Shifting the density of four strictly correlated atoms on 7 sites of a simple cubic lattice

A finite lattice model has four atoms, at most one per site. The sites are A (0,0,0), B (0,1,0), C (1,1,0), D (0,0,1), E (0,1,1), F (0,0,2), G (0,1,2). The soft-core pair energy 200/(1 + r⁶/27) is rounded to w = 193, 154, 100, 59, 36, 22 at squared distances r² = 1, 2, 3, 4, 5, 6. For 0 ≤ x ≤ 0.65 the mean occupations are ρ = A 0.45, B 0.95 − x, C 0.35 + x, D 0.85 − x, E 0.3 + x, F 1 − x, G 0.1 + x. A plan is a mixture of configurations (lists of occupied sites) with these means, and V(x) is the least mean repulsion of any plan.

The pair energies are
    B   C   D   E   F   G
A 193 154 193 154  59  36
B     193 154 193  36  59
C         100 154  22  36
D             193 193 154
E                 154 193
F                     193

Lower bounds. For a potential u on the sites, let c be the least of repulsion minus summed u over the 35 configurations. Averaging over a plan gives V(x) ≥ c + Σ u_i ρ_i(x), a line of slope u_C + u_E + u_G − u_B − u_D − u_F. Each u below is optimal at the stated x, and a configuration that attains c is in brackets.
1. At x = 0, u = (130, 107, 0, 264, 225, 60, 12) has c = 828 − 561 = 267 (ABDF) and Σuρ = 513.25 − 194x, so V ≥ 780.25 − 194x.
2. At x = 0.65, u = (21, 76, 0, 124, 289, 46, 76) has c = 697 − 356 = 341 (ACEF) and Σuρ = 327.35 + 119x, so V ≥ 668.35 + 119x.
3. Lines 1 and 2 cross at x ≈ 0.36, where u = (38, 93, 1, 157, 227, 0, 14) has c = 789 − 358 = 431 (ABEF) and Σuρ = 308.75 − 8x, so V ≥ 739.75 − 8x.
4. Lines 1 and 3 cross at x ≈ 0.22, where u = (84, 107, 0, 218, 225, 14, 12) has c = 789 − 430 = 359 (ABEF) and Σuρ = 407.45 − 102x, so V ≥ 766.45 − 102x.
5. Lines 2 and 3 cross at x ≈ 0.56, where u = (54, 109, 17, 157, 243, 0, 30) has c = 789 − 406 = 383 (ABEF) and Σuρ = 343.15 + 24x, so V ≥ 726.15 + 24x.
6. Lines 3 and 4 cross at x ≈ 0.28, where u = (72, 95, 3, 191, 213, 2, 0) has c = 789 − 382 = 407 (ABEF) and Σuρ = 351.95 − 72x, so V ≥ 758.95 − 72x.
7. Lines 2 and 5 cross at x ≈ 0.61, where u = (37, 92, 0, 140, 289, 46, 76) has c = 789 − 464 = 325 (ABEF) and Σuρ = 363.35 + 87x, so V ≥ 688.35 + 87x.

Upper bounds. At both ends, and wherever the highest line changes, a plan attains it:
x = 0: 0.3 ABDF + 0.3 BCDF + 0.2 BDEF + 0.1 ABFG + 0.05 ABEF + 0.05 CDEF costs 0.3·828 + 0.3·698 + 0.2·923 + 0.1·576 + 0.05·789 + 0.05·816 = 780.25.
Lines 1 and 4, x = 13.8/92 = 0.15: 0.3 BCDF + 0.2 ABEF + 0.2 BDEF + 0.15 ACDG + 0.1 ABFG + 0.05 CDEF costs 0.3·698 + 0.2·789 + 0.2·923 + 0.15·673 + 0.1·576 + 0.05·816 = 751.15.
Lines 4 and 6, x = 7.5/30 = 0.25: 0.3 ABEF + 0.25 CDEF + 0.2 BCDG + 0.1 ABFG + 0.1 BCDF + 0.05 ACDG costs 0.3·789 + 0.25·816 + 0.2·696 + 0.1·576 + 0.1·698 + 0.05·673 = 740.95.
Lines 6 and 3, x = 19.2/64 = 0.3: 0.3 BCDG + 0.25 ABEF + 0.25 CDEF + 0.1 ABFG + 0.1 ACEF costs 0.3·696 + 0.25·789 + 0.25·816 + 0.1·576 + 0.1·697 = 737.35.
Lines 3 and 5, x = 13.6/32 = 0.425: 0.25 CDEG + 0.225 ACEF + 0.175 BCDG + 0.125 ABEF + 0.125 BCEF + 0.1 ABFG costs 0.25·830 + 0.225·697 + 0.175·696 + 0.125·789 + 0.125·752 + 0.1·576 = 736.35.
Lines 5 and 7, x = 37.8/63 = 0.6: 0.35 ACEG + 0.25 BCEF + 0.25 CDEG + 0.05 ABFG + 0.05 ACEF + 0.05 BCFG costs 0.35·727 + 0.25·752 + 0.25·830 + 0.05·576 + 0.05·697 + 0.05·539 = 740.55.
Lines 7 and 2, x = 20/32 = 0.625: 0.4 ACEG + 0.225 BCEF + 0.225 CDEG + 0.075 BCFG + 0.05 ACEF + 0.025 BEFG costs 0.4·727 + 0.225·752 + 0.225·830 + 0.075·539 + 0.05·697 + 0.025·828 = 742.725.
x = 0.65: 0.45 ACEG + 0.25 BCEF + 0.2 CDEG + 0.05 BCFG + 0.05 CEFG costs 0.45·727 + 0.25·752 + 0.2·830 + 0.05·539 + 0.05·752 = 745.7.
Mixing neighbouring plans attains it in between, so V is exact throughout. Its greatest sag below its end-to-end chord is 26.95, and relative to that the largest gap was 96% with 2 lines, 23% with 3, 16% with 4, 3.8% with 5 and 2.0% with 6.

At a kink two potentials are optimal, so their difference stops a combination of counts n from fluctuating:
x | slope | in every optimal plan
0.15 | −194 → −102 | n(ADF) = 2
0.25 | −102 → −72 | n(C) − n(D) = 0
0.3 | −72 → −8 | n(EG) − 2n(AD) = −1
0.425 | −8 → 24 | n(DF) = 1
0.6 | 24 → 87 | n(EFG) = 2
0.625 | 87 → 119 | n(ABD) = 1
For any bias b between −194 and −102, V(x) − bx is least at x = 0.15.